Ground-state bootstrap of an anharmonic well in a magnetic field

A spinless particle of unit mass and charge moves in ℝ², with ħ = 1, in a uniform field B = 1 across the plane. H = ½(p − A)² + V, with A = ½B(−y, x) and
  V = −(x² + y²) − 0.5(x² + y²)² − 2x²y² + 0.25(x² + y²)³.
Bound the ground energy E₀ on both sides.

Bounds, including those on V and trial energies, are rounded outwards (lower ones down, upper ones up). Widths, growth factors and percentages come from the printed numbers, and keep two significant digits.

Expanded,
  H = 0.5p_x² + 0.5p_y² − 0.5xp_y + 0.5yp_x + 0.25x⁶ + 0.75x⁴y² + 0.75x²y⁴ + 0.25y⁶ − 0.5x⁴ − 3x²y² − 0.5y⁴ − 0.875x² − 0.875y².
Means are averaged over the symmetries (x, y) → (−x, −y); y → −y with complex conjugation; (x, y) → (y, −x). The equations of motion are
  i[H, x] = p_x + 0.5y
  i[H, y] = p_y − 0.5x
  i[H, p_x] = 0.5p_y − 1.5x⁵ − 3x³y² − 1.5xy⁴ + 2x³ + 6xy² + 1.75x
  i[H, p_y] = −0.5p_x − 1.5x⁴y − 3x²y³ − 1.5y⁵ + 6x²y + 2y³ + 1.75y
and stationarity gives
  O = xp_x: ⟨p_x²⟩ + 0.5⟨xp_y⟩ + 0.5⟨yp_x⟩ − 1.5⟨x⁶⟩ − 3⟨x⁴y²⟩ − 1.5⟨x²y⁴⟩ + 2⟨x⁴⟩ + 6⟨x²y²⟩ + 1.75⟨x²⟩ = 0
  O = yp_y: ⟨p_y²⟩ − 0.5⟨xp_y⟩ − 0.5⟨yp_x⟩ − 1.5⟨x⁴y²⟩ − 3⟨x²y⁴⟩ − 1.5⟨y⁶⟩ + 6⟨x²y²⟩ + 2⟨y⁴⟩ + 1.75⟨y²⟩ = 0
No operator lowers the ground energy, so ⟨O†[H, O]⟩ ≥ 0:
  O = x − iy: −⟨xp_y⟩ + ⟨yp_x⟩ + 0.5⟨x²⟩ + 0.5⟨y²⟩ + 1 ≥ 0
  O = p_x + ip_y: −0.5⟨p_x²⟩ − 0.5⟨p_y²⟩ + 1.5⟨x⁵p_y⟩ − 1.5⟨x⁴yp_x⟩ + 3⟨x³y²p_y⟩ − 3⟨x²y³p_x⟩ + 1.5⟨xy⁴p_y⟩ − 1.5⟨y⁵p_x⟩ − 2⟨x³p_y⟩ + 6⟨x²yp_x⟩ − 6⟨xy²p_y⟩ + 2⟨y³p_x⟩ − 1.75⟨xp_y⟩ + 1.75⟨yp_x⟩ + 4.5⟨x⁴⟩ + 9⟨x²y²⟩ + 4.5⟨y⁴⟩ − 6⟨x²⟩ − 6⟨y²⟩ − 1.75 ≥ 0
  O = p_x − ip_y: 0.5⟨p_x²⟩ + 0.5⟨p_y²⟩ − 1.5⟨x⁵p_y⟩ + 1.5⟨x⁴yp_x⟩ − 3⟨x³y²p_y⟩ + 3⟨x²y³p_x⟩ − 1.5⟨xy⁴p_y⟩ + 1.5⟨y⁵p_x⟩ + 2⟨x³p_y⟩ − 6⟨x²yp_x⟩ + 6⟨xy²p_y⟩ − 2⟨y³p_x⟩ + 1.75⟨xp_y⟩ − 1.75⟨yp_x⟩ + 4.5⟨x⁴⟩ + 9⟨x²y²⟩ + 4.5⟨y⁴⟩ − 6⟨x²⟩ − 6⟨y²⟩ − 1.75 ≥ 0
  O = p_x − ix: −⟨p_x²⟩ + 0.5⟨xp_y⟩ − 0.5⟨yp_x⟩ − 1.5⟨x⁶⟩ − 3⟨x⁴y²⟩ − 1.5⟨x²y⁴⟩ + 5.75⟨x⁴⟩ + 10.5⟨x²y²⟩ + 0.75⟨y⁴⟩ − 1.25⟨x²⟩ − 3⟨y²⟩ − 0.375 ≥ 0
  O = p_y − iy: −⟨p_y²⟩ + 0.5⟨xp_y⟩ − 0.5⟨yp_x⟩ − 1.5⟨x⁴y²⟩ − 3⟨x²y⁴⟩ − 1.5⟨y⁶⟩ + 0.75⟨x⁴⟩ + 10.5⟨x²y²⟩ + 5.75⟨y⁴⟩ − 3⟨x²⟩ − 1.25⟨y²⟩ − 0.375 ≥ 0
Products of x and p are Weyl-ordered.

The lowest Landau level and V ≥ −5.263, which a sum of squares proves, give E₀ ≥ −4.763. With mixed moments, H equals −3.3 + Σ v†Gv, where the positive pivots of G's Gaussian elimination show that it is a sum of squares:
  v = (y², 1), G = [1.094, −1.562; −1.562, 2.383], pivots ≈ 1.1, 0.15
    v†Gv = 1.094y⁴ − 3.124y² + 2.383
  v = (p_y, ip_x, iy³, ix²y, x³, iy, x), G = [0.5, −0.179, −0.307, −0.371, 0, 0.739, −0.25; −0.179, 0.5, 0, 0, 0.307, 0.25, −0.178; −0.307, 0, 0.25, 0.375, −0.0775, −0.797, 0.221; −0.371, 0, 0.375, 0.75, −0.094, −1.5, 0.269; 0, 0.307, −0.0775, −0.094, 0.25, 0.364, −0.25; 0.739, 0.25, −0.797, −1.5, 0.364, 3.17, −0.687; −0.25, −0.178, 0.221, 0.269, −0.25, −0.687, 0.417], pivots ≈ 0.50, 0.44, 0.034, 0.052, 0.034, 0.0082, 0.015
    v†Gv = 0.5p_x² + 0.5p_y² − 0.5xp_y + 0.5yp_x + 0.25x⁶ + 0.75x⁴y² + 0.75x²y⁴ + 0.25y⁶ − 0.5x⁴ − 3x²y² − 1.594y⁴ − 0.875x² + 2.249y² + 0.917
So E₀ ≥ −3.3.

By themselves, squares O†O with O above weight 3 add nothing, since their leading terms can't cancel. They count in the rows that impose both ⟨O†O⟩ ≥ 0 and ⟨O†[H, O]⟩ ≥ 0. The weights are 1 for x and y and 3 for each momentum. The table has the least and greatest ⟨H⟩ that the constraints allow, for all O up to a weight, from exactly checked semidefinite duals. The width between them is relative to E₀ − min V ≈ 3.78.

constraints | free moments | lower | upper | width | seconds
squares only | 9 | −2.95 | none | — | 0.02
both, weight 3 | 11 | −2.95 | 0.15 | 0.82 | 0.05
both, weight 4 | 18 | −1.84 | −0.45 | 0.37 | 0.1
both, weight 5 | 28 | −1.63 | −1.05 | 0.15 | 0.2
both, weight 6 | 37 | −1.513 | −1.15 | 0.096 | 0.8
both, weight 7 | 52 | −1.4899 | −1.403 | 0.023 | 2
both, weight 8 | 67 | −1.48151 | −1.427 | 0.014 | 6
both, weight 9 | 86 | −1.4813521 | −1.48083 | 1.4×10⁻⁴ | 23
both, weight 10 | 106 | −1.48135026 | −1.4813471 | 8.4×10⁻⁷ | 59

A trial state with 46 oscillator states a mode gives E₀ ≤ −1.48135024. With constraints left out at weight 8, each bound's distance from the opposite end of the best interval, [−1.48135026, −1.48135024], grows by the factor in brackets:

restriction | lower | upper
momenta appear in no product | −1.69 (×1300) | −0.49 (×18)
no product of two momenta | −1.514 (×200) | −1.29 (×3.5)
no O above weight 3 mixes variables | −1.69 (×1300) | −1.02 (×8.5)
⟨O†[H, O]⟩ ≥ 0 only to weight 7, stationarity kept | −1.4828 (×9.1) | −1.424 (×1.1)
⟨O†O⟩ only to weight 7 | −1.4838 (×15) | −1.412 (×1.3)

With ⟨H⟩ at most the trial state's energy, the constraints bound other means, beside uncertified values.

mean of | certified at weight 8 | an optimum with squares only
L = xp_y − yp_x | [1.068, 1.079] | 1.21
x² + y² | [2.2641, 2.2669] | 2.84
(x² + y²)² | [6.1675, 6.1774] | 8.06

The trial states (x + iy)ᵐ exp(−(x² + y²)/4v) have energies
  m = 0: 0.25/v − 1.75v − 6v² + 12v³ ≤ −0.376 at v = 0.49
  m = 1: 0.5/v − 0.5 − 3.5v − 18v² + 48v³ ≤ −0.479 at v = 0.38
  m = 2: 0.75/v − 1 − 5.25v − 36v² + 120v³ ≤ −0.092 at v = 0.31
At B = 0, weight 8 and a trial state put the ground energy in [−1.615885, −1.615875], so the diamagnetic shift is in [0.1345247, 0.1345348]. Keeping the zero-field state adds B²⟨x² + y²⟩/8 ≈ 0.264, which is 96% above the shift's upper bound. In other fields, at weight 8:

B | E₀ | ⟨xp_y − yp_x⟩
0.5 | [−1.5670, −1.5573] | [0.139, 0.191]
1.5 | [−1.421, −1.331] | [1.11, 1.53]
2 | [−1.302, −1.222] | [1.50, 2.21]